A particle in a dodecomino

· A B ·
C D E F
G H I ·
J K L ·

A to L are unit squares. Bound the lowest eigenvalue λ of the continuum −∇² in the lettered region, with ψ = 0 on its walls. Which shared edges matter most to the lower bound?

Bounds are rounded outwards (lower ones down, upper ones up). Gaps, losses and percentages come from the printed bounds.

Enlarging the region lowers λ, so the enclosing 4×4 box gives λ ≥ π²(1/16 + 1/16) ≥ 1.233. Rounding it into a disc of the same area 12 also lowers it (Faber–Krahn), so λ ≥ 2.4048²π/12 ≥ 1.514. Along a wall-to-wall chord of length ℓ, the kinetic energy is at least π²/ℓ² per unit probability. Summed over the axis-parallel chords through a point, 1/ℓ² is 1/16 + 1/16 = 1/8 in D and E; 1/16 + 1/9 = 25/144 in C, H, I, K and L; 1/9 + 1/9 = 2/9 in G and J; 1/16 + 1/4 = 5/16 in A and B; 1/16 + 1 = 17/16 in F. So λ ≥ π²/8 ≥ 1.233.

The inscribed 3×3 rectangle CDEGHIJKL gives λ ≤ 2π²/9 ≤ 2.194. A better trial state mixes the normalized ground states of two rectangles, each extended by zero: u₁ on CDEGHIJKL (3×3, level 2.194) and u₂ on ABDEHIKL (2×4, level 3.085). Where they overlap, (∫uᵢuⱼ, ∫∇uᵢ·∇uⱼ) is (0.722, 1.24) for u₁u₂. These are rounded to the safe side, and ψ = 10u₁ + 3u₂ has ∫ψ² ≥ 152.32 and ∫|∇ψ|² ≤ 321.565, so λ ≤ 2.112.

Hersch's method gives each shared edge its own number p, and adds p∫ψ² over that edge to the energy on one side and −p∫ψ² on the other, which changes nothing in total. Each square then separates into intervals with these Robin coefficients at their ends (∞ at walls), and λ is at least the lowest square's level. The table gives each interval's two coefficients and its ground state, with rounded constants and coordinates measured within the square, and adds up the exact levels, each rounded down.

square | x ends: ground state | y ends: ground state | level ≥
A | (∞, 0.21): sin(1.69x) | (−1.33, ∞): sinh(1.03(1−y)) | 2.870 − 1.058 = 1.812
B | (−0.21, ∞): sin(1.42(1−x)) | (−1.07, ∞): sinh(0.461(1−y)) | 2.028 − 0.213 = 1.815
C | (∞, −1.05): sinh(0.389x) | (−0.23, ∞): sin(1.41(1−y)) | −0.152 + 1.985 = 1.833
D | (1.05, 0.33): cos(1.07x − 0.77) | (−0.17, 1.33): sin(0.815(1−y) + 0.55) | 1.151 + 0.664 = 1.815
E | (−0.33, 2.85): sin(0.914(1−x) + 0.31) | (0.17, 1.07): cos(0.993y − 0.17) | 0.835 + 0.985 = 1.820
F | (−2.85, ∞): sinh(2.83(1−x)) | (∞, ∞): sin(πy) | −8.011 + 9.869 = 1.858
G | (∞, −0.65): sin(0.990x) | (0.72, 0.23): cos(0.914y − 0.67) | 0.979 + 0.835 = 1.814
H | (0.65, 0.47): cos(1.01x − 0.57) | (0.75, 0.17): cos(0.889y − 0.70) | 1.017 + 0.791 = 1.808
I | (−0.47, ∞): sin(1.20(1−x)) | (0.75, −0.17): cos(0.614y − 0.88) | 1.431 + 0.377 = 1.808
J | (∞, −0.63): sin(1.02x) | (∞, −0.72): sin(0.891y) | 1.031 + 0.794 = 1.825
K | (0.63, 0.6): cos(1.06x − 0.54) | (∞, −0.75): sin(0.845y) | 1.113 + 0.713 = 1.826
L | (−0.6, ∞): sin(1.05(1−x)) | (∞, −0.75): sin(0.845y) | 1.108 + 0.713 = 1.821

Hence λ ≥ 1.808, set by H and I. Subdividing tightens this. Each row below uses the optimal p on its grid for the lower bound, and Rayleigh–Ritz with piecewise biquadratic functions for the upper one. Graded parts grow as 1:3:5:… from both ends.

parts per side | numbers p | functions | lower | upper | gap/upper | time
1 | 16 | 33 | 1.815 | 1.908 | 4.9% | 6 ms
2 equal | 80 | 161 | 1.845 | 1.897 | 2.7% | 10 ms
4 equal | 352 | 705 | 1.868 | 1.893 | 1.3% | 30 ms
8 equal | 1472 | 2945 | 1.880 | 1.891 | 0.58% | 0.1 s
8 graded | 1472 | 2945 | 1.8845 | 1.8900 | 0.29% | 0.1 s
16 graded | 6016 | 12033 | 1.8882 | 1.8898 | 0.085% | 0.5 s

The certificate's 1.808 closes 78% of the gap between Faber–Krahn's 1.514 and the upper bound 1.8898.

The undivided squares give 1.815 with optimal p. Here one edge at a time is held at p = 0, a plain Neumann cut, and the others are re-optimized.

edge | size of its best p | λ ≥ | loss
E–F | 2.86 | 1.603 | 0.212
A–D | 1.33 | 1.634 | 0.181
C–D | 1.06 | 1.646 | 0.169
H–K | 0.75 | 1.673 | 0.142
G–H | 0.65 | 1.690 | 0.125
B–E | 1.07 | 1.722 | 0.093
H–I | 0.47 | 1.732 | 0.083
I–L | 0.75 | 1.777 | 0.038
D–E | 0.33 | 1.778 | 0.037
G–J | 0.72 | 1.782 | 0.033
J–K | 0.63 | 1.790 | 0.025
K–L | 0.60 | 1.792 | 0.023
D–H | 0.17 | 1.798 | 0.017
E–I | 0.17 | 1.809 | 0.006

No other edge costs more than the last row.